3-state Potts model on the bcc lattice, with J₁, J₂, J₃ and J₄

The infinite bcc lattice consists of the integer points (x, y, z) with all three coordinates even or all odd, with metric R² = x² + y² + z². Each site has one of 3 colours s, and H = Σ J δ(sᵢ, sⱼ), counting each pair once, with couplings labelled by symmetry class.

class | R² | example | pairs per site
1 | 3 | (0,0,0) to (1,1,1) | 4
2 | 4 | (0,0,0) to (2,0,0) | 3
3 | 8 | (0,0,0) to (2,2,0) | 6
4 | 11 | (0,0,0) to (3,1,1) | 12

Bound the ground-state energy per site, E₀, for (J₁, J₂, J₃, J₄) = (−5, −4, 1, 1), (20, 7, 21, 4), (5, 4, 4, 2), (5, 1, 3, 1), (3, −1, 1, 1) and (−5, 2, −4, 2).

With spatial averages P = ⟨δ(sᵢ, sⱼ)⟩, the energy per site is E = 4J₁P₁ + 3J₂P₂ + 6J₃P₃ + 12J₄P₄. An inequality that holds in every state of a small cluster can be averaged over all the cluster's symmetry images. That makes it a linear constraint on these moments in any configuration, periodic or not. Below, a, b, c, … are the values on a cluster's sites, in order, and brackets give the classes of their pairs. Each step adds a constraint that the last optimum violates, and minimizes E again. The steps were picked from a wider search, with the final certificate known.

For (−5, −4, 1, 1), E = −20P₁ − 12P₂ + 6P₃ + 12P₄. Term by term, E ≥ −32 at the moments (P₁, P₂, P₃, P₄) = (1, 1, 0, 0).
On the triangle a (−2,0,0), b (0,0,0), c (1,1,1) [bc in class 1; ab in 2; ac in 4], weights 1, −1, 1 give ⟨Σ N²⟩ = 3 − 2P₁ − 2P₂ + 2P₄ ≥ 1, or L₁ = 1 − P₁ − P₂ + P₄ ≥ 0. Here N is the total weight of the sites of one colour, and 3 integers with a given sum have the least Σ N² when as equal as possible. It was −1 at the last optimum; now linear programming gives E ≥ −20 at (1, 1, 0, 1).
On the triangle a (0,0,0), b (2,2,0), c (1,1,1) [ac, bc in 1; ab in 3], weights 1, 1, −1 give ⟨Σ N²⟩ = 3 − 4P₁ + 2P₃ ≥ 1, or L₂ = 1 − 2P₁ + P₃ ≥ 0. It was −1; now E ≥ −16 at (1/2, 1, 0, 1/2).
On (0,0,0), (2,0,0), (0,2,0) [ab, ac in 2; bc in 3], weights −1, 1, 1 give ⟨Σ N²⟩ = 3 − 4P₂ + 2P₃ ≥ 1, or L₃ = 1 − 2P₂ + P₃ ≥ 0. It was −1, but (1/2, 1/2, 0, 0) still reaches −16.
On a (0,0,0), b (1,1,1), c (3,1,1), d (0,2,2) [ab, bd in 1; bc in 2; ad in 3; ac, cd in 4], weights 1, −1, 1, 1 give ⟨Σ N²⟩ = 4 − 4P₁ − 2P₂ + 2P₃ + 4P₄ ≥ 1+1, or L₄ = 1 − 2P₁ − P₂ + P₃ + 2P₄ ≥ 0. It was −1/2; now E ≥ −46/3 at (2/3, 2/3, 1/3, 1/3).
On the centred tetrahedron a (0,0,0), b (2,2,0), c (1,1,1), d (2,0,2), e (0,2,2) [ac, bc, cd, ce in 1; ab, ad, ae, bd, be, de in 3], weights 1, 1, −2, 1, 1 give ⟨Σ N²⟩ = 8 − 16P₁ + 12P₃ ≥ 1+1, or L₅ = 3 − 8P₁ + 6P₃ ≥ 0. It was −1/3; now E ≥ −15 at (3/4, 3/4, 1/2, 1/2).
The certificate is E + 15 = 12L₁ + L₅, in which no term is negative. From above, a search of periodic cells suggests colour 1 where x − z ≡ 0, 2 mod 8; otherwise colour 2 (4-site cell). Per cell 12 of 16, 8 of 12, 12 of 24 and 20 of 48 pairs are alike, and the moments are (3/4, 2/3, 1/2, 5/12), so E₀ = −15.
Relative to the ordering energy (a uniformly random configuration’s energy minus this one’s), −14/3 + 15 = 31/3, the gap went 165%, 48%, 9.7%, 9.7%, 3.2%, 0, and dropping one constraint reopens it to 48% (L₁) or 3.2% (L₅). The simpler choice of colour 1 everywhere has moments (1, 1, 1, 1), so the certificate's nonzero term is L₅ = 1, and it lies 1 above the lower bound.

For (20, 7, 21, 4), E = 80P₁ + 21P₂ + 126P₃ + 48P₄. With L₁ to L₅, E ≥ 0 at (0, 0, 0, 0).
On the tetrahedron a (2,0,0), b (0,2,0), c (1,1,1), d (0,0,2) [ac, bc, cd in 1; ab, ad, bd in 3], unit weights give ⟨Σ N²⟩ = 4 + 6P₁ + 6P₃ ≥ 4+1+1, or L₆ = −1 + 3P₁ + 3P₃ ≥ 0. It was −1; now E ≥ 80/3 at (1/3, 0, 0, 0).
On the tetrahedron a (0,0,0), b (2,2,0), c (−1,1,1), d (1,1,3) [ac in 1; ab, cd in 3; ad, bc, bd in 4], unit weights give ⟨Σ N²⟩ = 4 + 2P₁ + 4P₃ + 6P₄ ≥ 4+1+1, or L₇ = −1 + P₁ + 2P₃ + 3P₄ ≥ 0. It was −2/3; now E ≥ 112/3 at (1/3, 0, 0, 2/9).
On the regular tetrahedron a (0,0,0), b (2,2,0), c (2,0,2), d (0,2,2) [all pairs in class 3], unit weights give ⟨Σ N²⟩ = 4 + 12P₃ ≥ 4+1+1, or L₈ = −1 + 6P₃ ≥ 0. It was −1; now E ≥ 127/3 at (1/6, 0, 1/6, 1/6).
On the tetrahedron a (0,0,0), b (2,0,0), c (1,−1,1), d (1,1,1) [ac, ad, bc, bd in 1; ab, cd in 2], unit weights give ⟨Σ N²⟩ = 4 + 8P₁ + 4P₂ ≥ 4+1+1, or L₉ = −1 + 4P₁ + 2P₂ ≥ 0. It was −1/3; now E ≥ 275/6 at (1/6, 1/6, 1/6, 1/6).
On the sites of L₅, unit weights give ⟨Σ N²⟩ = 5 + 8P₁ + 12P₃ ≥ 4+4+1, or L₁₀ = −1 + 2P₁ + 3P₃ ≥ 0. It was −1/6; now E ≥ 143/3 at (1/4, 0, 1/6, 5/36).
On a (1,1,−1), b (0,0,0), c (2,2,0), d (1,−1,1), e (−1,1,1), f (2,0,2), g (0,2,2) [ab, ac, bd, be, df, eg in 1; ad, ae, bc, bf, bg, cf, cg, de, fg in 3; af, ag, cd, ce, dg, ef in 4], unit weights give ⟨Σ N²⟩ = 7 + 12P₁ + 18P₃ + 12P₄ ≥ 9+4+4, or L₁₁ = −5 + 6P₁ + 9P₃ + 6P₄ ≥ 0. It was −7/6; now E ≥ 57 at (1/4, 0, 1/6, 1/3).
On a (1,−1,−1), b (−1,1,−1), c (0,0,0), d (2,0,0), e (0,2,0), f (−1,−1,1), g (1,1,1), k (0,0,2) [ac, ad, bc, be, cf, cg, dg, eg, fk, gk in 1; cd, ce, ck in 2; ab, af, ag, bf, bg, de, dk, ek, fg in 3; ae, ak, bd, bk, df, ef in 4], unit weights give ⟨Σ N²⟩ = 8 + 20P₁ + 6P₂ + 18P₃ + 12P₄ ≥ 9+9+4, or L₁₂ = −7 + 10P₁ + 3P₂ + 9P₃ + 6P₄ ≥ 0. It was −1; now E ≥ 64 at (1/4, 1/3, 1/6, 1/3).
The certificate is E − 64 = 8L₈ + 2L₁₀ + L₁₁ + 7L₁₂. Take colour 1 where 3y + 2z ≡ 0, 1, 3, 10 mod 12; colour 2 for 6, 8, 9, 11; otherwise colour 3 (12-site cell). Per cell 12 of 48, 12 of 36, 12 of 72 and 48 of 144 pairs are alike, which matches the optimum, so E₀ = 64.
Relative to the ordering energy, 275/3 − 64 = 83/3, the gap went 231%, 135%, 96%, 78%, 66%, 59%, 25%, 0, and dropping one constraint reopens it to 19% (L₈), 1.2% (L₁₀), 2.7% (L₁₁) or 25% (L₁₂). For general couplings the multipliers are J₂ + J₃ − J₁ on L₈, 2J₁ − 2J₂ − 6J₄ on L₁₀, 2J₄ − J₂ on L₁₁ and J₂ on L₁₂. Varying J₃ alone, the proof holds for J₃ ≥ 13. Below 13 the structure is beaten by colour 1 where z ≡ 0 mod 3; colour 2 for 2; otherwise colour 3 (3-site cell), with moments (0, 2/3, 1/3, 1/3).

For (5, 4, 4, 2), E = 20P₁ + 12P₂ + 24P₃ + 24P₄. With L₁ to L₁₂, E ≥ 78/5 at (1/2, 0, 1/5, 1/30).
On the square a (0,0,0), b (2,0,0), c (0,2,0), d (2,2,0) [ab, ac, bd, cd in 2; ad, bc in 3], unit weights give ⟨Σ N²⟩ = 4 + 8P₂ + 4P₃ ≥ 4+1+1, or L₁₃ = −1 + 4P₂ + 2P₃ ≥ 0. It was −3/5; now E ≥ 82/5 at (2/5, 1/10, 3/10, 0).
On a (0,0,0), b (2,0,0), c (0,2,0), d (1,1,1), e (3,1,1), f (1,3,1), g (0,0,2), k (1,1,3) [ad, bd, be, cd, cf, dg, gk in 1; ab, ac, ag, de, df, dk in 2; bc, bg, cg, ef, ek, fk in 3; ae, af, ak, bf, bk, ce, ck, eg, fg in 4], unit weights give ⟨Σ N²⟩ = 8 + 14P₁ + 12P₂ + 12P₃ + 18P₄ ≥ 9+9+4, or L₁₄ = −7 + 7P₁ + 6P₂ + 6P₃ + 9P₄ ≥ 0. It was −9/5; now E ≥ 39/2 at (13/40, 7/30, 1/6, 31/120).
The certificate is E − 39/2 = (1/2)L₈ + L₁₁ + 2L₁₄. Take colour 1 at (0,0,0), (1,1,1); colour 2 at (2,0,0), (3,1,1), (1,3,1); otherwise colour 3, with periods (2,2,2), (2,−2,2), (−2,2,2) (8-site cell). Per cell 10 of 32, 4 of 24, 8 of 48 and 30 of 96 pairs are alike, and the moments are (5/16, 1/6, 1/6, 5/16), so 39/2 ≤ E₀ ≤ 79/4. The gap, 1/4, comes from L₁₁ = 1/4. The search did not close it.
Relative to the ordering energy, 80/3 − 79/4 = 83/12, the gap went 60%, 48%, 3.6%, and dropping one constraint widens it to 6.3% (L₈), 14% (L₁₁) or 48% (L₁₄). The simpler choice of colour 1 where x − z ≡ 0 mod 3; colour 2 for 2; otherwise colour 3 (3-site cell) has moments (1/2, 1/3, 1/6, 1/6), so the certificate's nonzero terms are L₁₁ = 1/2 and L₁₄ = 1, and it lies 1/2 + 2·1 = 5/2 above the lower bound.

For (5, 1, 3, 1), E = 20P₁ + 3P₂ + 18P₃ + 12P₄. With L₁ to L₁₄, E ≥ 12 at (0, 2/3, 1/3, 1/3).
The certificate is E − 12 = L₁₁ + L₁₂ + 4P₁. Take colour 1 where z ≡ 0 mod 3; colour 2 for 2; otherwise colour 3 (3-site cell). Per cell 0 of 12, 6 of 9, 6 of 18 and 12 of 36 pairs are alike, which matches the optimum, so E₀ = 12.
Relative to the ordering energy, 53/3 − 12 = 17/3, dropping one constraint reopens the gap to 5.0% (L₁₁) or 8.8% (L₁₂). For general couplings the multipliers are 6J₃ − 18J₄ on L₃, 14J₄ − J₂ − 4J₃ on L₁₁, J₂ + 4J₃ − 12J₄ on L₁₂ and 4J₁ − 4J₂ − 16J₃ + 36J₄ on P₁. Varying J₃ alone, the proof holds for 3 ≤ J₃ ≤ 13/4.

For (3, −1, 1, 1), E = 12P₁ − 3P₂ + 6P₃ + 12P₄. With L₁ to L₁₄, E ≥ 1 at (0, 7/9, 5/9, 0).
On a (1,−1,−1), b (−2,0,0), c (0,0,0), d (0,2,0), e (1,1,1), f (0,0,2) [ac, ce, de, ef in 1; bc, cd, cf in 2; ae, bd, bf, df in 3; ab, ad, af, be in 4], weights 1, 1, −1, 1, 1, 1 give ⟨Σ N²⟩ = 6 − 6P₂ + 8P₃ + 8P₄ ≥ 4+1+1, or L₁₅ = −3P₂ + 4P₃ + 4P₄ ≥ 0. It was −1/9; now E ≥ 10/9 at (0, 20/27, 5/9, 0).
On a (2,0,0), b (0,2,0), c (3,1,1), d (1,3,1), e (0,0,2), with [ab] for δ(a, b), add these lines, whose means follow the arrows:
  2([ac] + [bd]) → 4P₁
  2[cd] + [ab] + [ae] + [be] → 5P₃
  2([ad] + [bc] + [ce] + [de]) → 8P₄
Over 3⁵ states the least sum is 3, so L₁₆ = −3 + 4P₁ + 5P₃ + 8P₄ ≥ 0. It was −2/9; now E ≥ 6/5 at (0, 4/5, 3/5, 0).
On a (1,1,−1), b (0,0,0), c (2,0,0), d (0,2,0), e (1,−1,1), f (−1,1,1), g (1,1,1), k (0,0,2) [ab, ac, ad, be, bf, bg, ce, cg, df, dg, ek, fk, gk in 1; ag, bc, bd, bk, eg, fg in 2; ae, af, cd, ck, dk, ef in 3; ak, cf, de in 4], weights 1, −1, 1, 1, 1, 1, −1, 1 give ⟨Σ N²⟩ = 8 + 2P₁ − 12P₂ + 12P₃ + 6P₄ ≥ 4+1+1, or L₁₇ = 1 + P₁ − 6P₂ + 6P₃ + 3P₄ ≥ 0. It was −1/5; now E ≥ 13/10 at (0, 23/30, 3/5, 0).
On the octahedron a (1,1,−1), b (2,0,0), c (0,2,0), d (1,−1,1), e (−1,1,1), f (0,0,2), add:
  2([ab] + [ac] + [bd] + [ce] + [df] + [ef]) → 12P₁
  [ad] + [ae] + [bc] + [bf] + [cf] + [de] → 6P₃
  2([af] + [be] + [cd]) → 6P₄
Over 3⁶ states the least sum is 4, so L₁₈ = −2 + 6P₁ + 3P₃ + 3P₄ ≥ 0. It was −1/5; now E ≥ 3/2 at (0, 5/6, 2/3, 0).
The certificate is E − 3/2 = (3/2)L₃ + (3/2)L₁₈ + 3P₁ + (15/2)P₄. Take colour 1 where z ≡ 0 mod 4; colour 2 for 2; otherwise colour 3 (4-site cell). Per cell 0 of 16, 10 of 12, 16 of 24 and 0 of 48 pairs are alike, which matches the optimum, so E₀ = 3/2.
Relative to the ordering energy, 9 − 3/2 = 15/2, the gap went 6.7%, 5.2%, 4.0%, 2.7%, 0, and dropping one constraint reopens it to 2.7% (L₁₈). Dropping just L₃ costs nothing. As P₃ = 2/3 + (1/3)L₁₈ − 2P₁ − P₄, any configuration within ε of E₀ has 2/3 − (2/3)ε ≤ P₃ ≤ 2/3 + (2/9)ε.

For (−5, 2, −4, 2), E = −20P₁ + 6P₂ − 24P₃ + 24P₄. With L₁ to L₁₈, E ≥ −44 at (1, 0, 1, 0).
On (−2,0,0), (0,2,0), (1,1,1) [bc in 1; ab in 3; ac in 4], weights 1, −1, 1 give ⟨Σ N²⟩ = 3 − 2P₁ − 2P₃ + 2P₄ ≥ 1, or L₁₉ = 1 − P₁ − P₃ + P₄ ≥ 0. It was −1; now E ≥ −23 at (1/4, 0, 1, 1/4).
The certificate is E + 23 = L₉ + 24L₁₉ + 4P₂. Take colour 1 where x + y + z ≡ 0 mod 4; colour 2 for 1; otherwise colour 3 (4-site cell). Per cell 4 of 16, 0 of 12, 24 of 24 and 12 of 48 pairs are alike, which matches the optimum, so E₀ = −23.
Relative to the ordering energy, −14/3 + 23 = 55/3, the gap went 115%, 0, and dropping one constraint reopens it to 4.1% (L₉) or 115% (L₁₉). For general couplings the multipliers are J₁ + 3J₄ on L₉, 12J₄ on L₁₉, 3J₂ − 2J₁ − 6J₄ on P₂ and −6J₃ − 12J₄ on (1 − P₃). Varying J₂ alone, the proof holds for J₂ ≥ 2/3. Below 2/3 the structure is beaten by colour 1 where x + y + z ≡ 0 mod 4; colour 2 for 2; otherwise colour 3 (4-site cell), with moments (0, 1/2, 1, 0).

The searches whose results were kept took 0.8 s.